Exactly solvable pieces for the spin-1/2 Heisenberg model on the doubled CdSO₄ net, J = (1/3, 1/2, −1)

Spins 1/2 sit on the infinite doubled CdSO₄ net (two copies, or layers, joined site by site). Its 3D cell has four sites (A1 to A4), and A1(1,0,0) is A1 shifted by (1,0,0) cells. Each cell's ten bonds form three symmetry classes:
class 1, J₁ = 1/3: A1–A1(1,0,0), A2–A2(0,1,0), A3–A3(0,1,0), A4–A4(1,0,0) (in a layer, making chains)
class 2, J₂ = 1/2: A1–A2, A1–A2(0,0,1), A3–A4, A3–A4(0,0,−1) (in a layer, making chains)
class 3, J₃ = −1: A1–A4, A2–A3 (rungs, making dimers)
H = Σ J Sᵢ·Sⱼ counts each bond once, with ħ = 1. Bound the ground-state energy per site, e.

Decimal bounds are rounded outwards (lower ones down, upper ones up). Gaps and percentages come from the printed numbers.

Let cₖ be the mean of ⟨S·S⟩ over class k. The classes have 1, 1 and 1/2 bonds per site, so e = (1/3)c₁ + (1/2)c₂ − (1/2)c₃. An operator inequality on a small piece, averaged over its symmetry copies, constrains c₁, c₂ and c₃ in any state. Minimizing e under such constraints gives a lower bound. A piece's sites are numbered as listed, and a sum of spins shares its letter with its quantum number.

Single bonds allow −3/4 ≤ c₁, c₂, c₃ ≤ 1/4, so e ≥ −3/4, with the optimum c = (−3/4, −3/4, 1/4).

Stars.
(a) On the three-arm star {A1, A2, A1(1,0,0), A2(0,0,1)}, K = S₂+S₃+S₄ and T = S₁+K give S₁·K = (1/2)T(T+1) − (1/2)K(K+1) − 3/8, with minimum −5/4 at (K, T) = (3/2, 1) (next −3/4 at (1/2, 0), then 1/4 at (1/2, 1)). Its bonds 1–3 (class 1) and 1–2, 1–4 (class 2) give c₁ + 2c₂ ≥ −5/4, which the last optimum's −9/4 violates.
(b) On the four-arm star {A1, A2, A1(1,0,0), A1(−1,0,0), A2(0,0,1)}, K = S₂+S₃+S₄+S₅ and T = S₁+K give S₁·K = (1/2)T(T+1) − (1/2)K(K+1) − 3/8, with minimum −3/2 at (K, T) = (2, 3/2) (next −1 at (1, 1/2), then 0 at (0, 1/2)). Its bonds 1–3, 1–4 (class 1) and 1–2, 1–5 (class 2) give 2c₁ + 2c₂ ≥ −3/2, which the last optimum's −3 violates.
By c₃ ≤ 1/4, (a) and (b), e = (1/2)(−c₃) + (1/6)(c₁ + 2c₂) + (1/12)(2c₁ + 2c₂) ≥ −1/8 − 5/24 − 1/8 = −11/24, now at c = (−1/4, −1/2, 1/4).

Complete multipartite pieces gain nothing, as c = (−1/4, −1/2, 1/4) still satisfies both inequalities kept for these pieces: 2c₂ + 2c₃ ≥ −2, from equal weights on the square {A1, A3, A2, A4} (opposite corners first); and 2c₁ + 2c₃ ≥ −2, from equal weights on the square {A1, A4(1,0,0), A4, A1(1,0,0)} (opposite corners first).

Trial states give upper bounds.
Put A2 and A3 down and A1 and A4 up, reversing with each step along the first or second axis. Then 4 of 4, 4 of 4 and 0 of 2 bonds are antiparallel, so c = (−1/4, −1/4, 1/4) and e ≤ −1/3 < −0.3333.
On each antiparallel bond, with i up and j down, now apply exp(−2iθ SˣᵢSʸⱼ), and write s = sin θ, u = cos θ. These gates commute, and a partner of spin S shortens a site's mean spin by u^(2S). Summing 2S over a site's partners gives m = 4. With g = uᵐ⁻¹, a gated bond's ⟨S·S⟩ is multiplied by gᵢgⱼ + s(gᵢ + gⱼ), and any other's by u^(2S) for each partner that its ends don't share:
  c₁ = −(1/4)u⁶ − (1/2)su³
  c₂ = −(1/4)u⁶ − (1/2)su³
  c₃ = (1/4)u⁸
At s = 0.17, c ≈ (−0.3103, −0.3103, 0.2223) and e ≤ −0.3697.

Each row keeps the pieces above it, except in the last column. Gaps run from the exact fractions above to the −0.3697 of the gated state, relative to its magnitude.
pieces added | inequalities kept for these pieces (the strongest for each left side) | e ≥ | gap | e ≥ from these and single bonds
single bonds | 6 | −0.7500 | 103% | −0.7500
stars | 13 | −0.4584 | 24% | −0.4584
complete multipartite pieces | 2 | −0.4584 | 24% | −0.7500
Of the inequalities kept in all rows together, eleven aren't printed above, as no bound in the table needs them.

So −0.4584 ≤ e ≤ −0.3697. The gated state leaves slack 0.0277 in c₃ ≤ 1/4, 0.3191 in (a) and 0.2588 in (b). Multiplied by 1/2, 1/6 and 1/12, that is 16%, 60% and 24% of the gap of 0.0887. With e ≤ −0.3697, single bonds and the lettered inequalities force c₂ ≤ 0.011; c₃ ≥ 0.072.

Varying J₁ alone also uses:
  2c₂ ≥ −1, from equal weights on the two-arm star {A1, A2, A2(0,0,1)}
  2c₁ ≥ −1, from equal weights on the two-arm star {A1, A1(1,0,0), A1(−1,0,0)}
The bound is then a broken line:
J₁ | optimal c | e ≥
0 to 1/2 | (−1/4, −1/2, 1/4) | −3/8 − (1/4)J₁
1/2 to 2 | (−1/2, −1/4, 1/4) | −1/4 − (1/2)J₁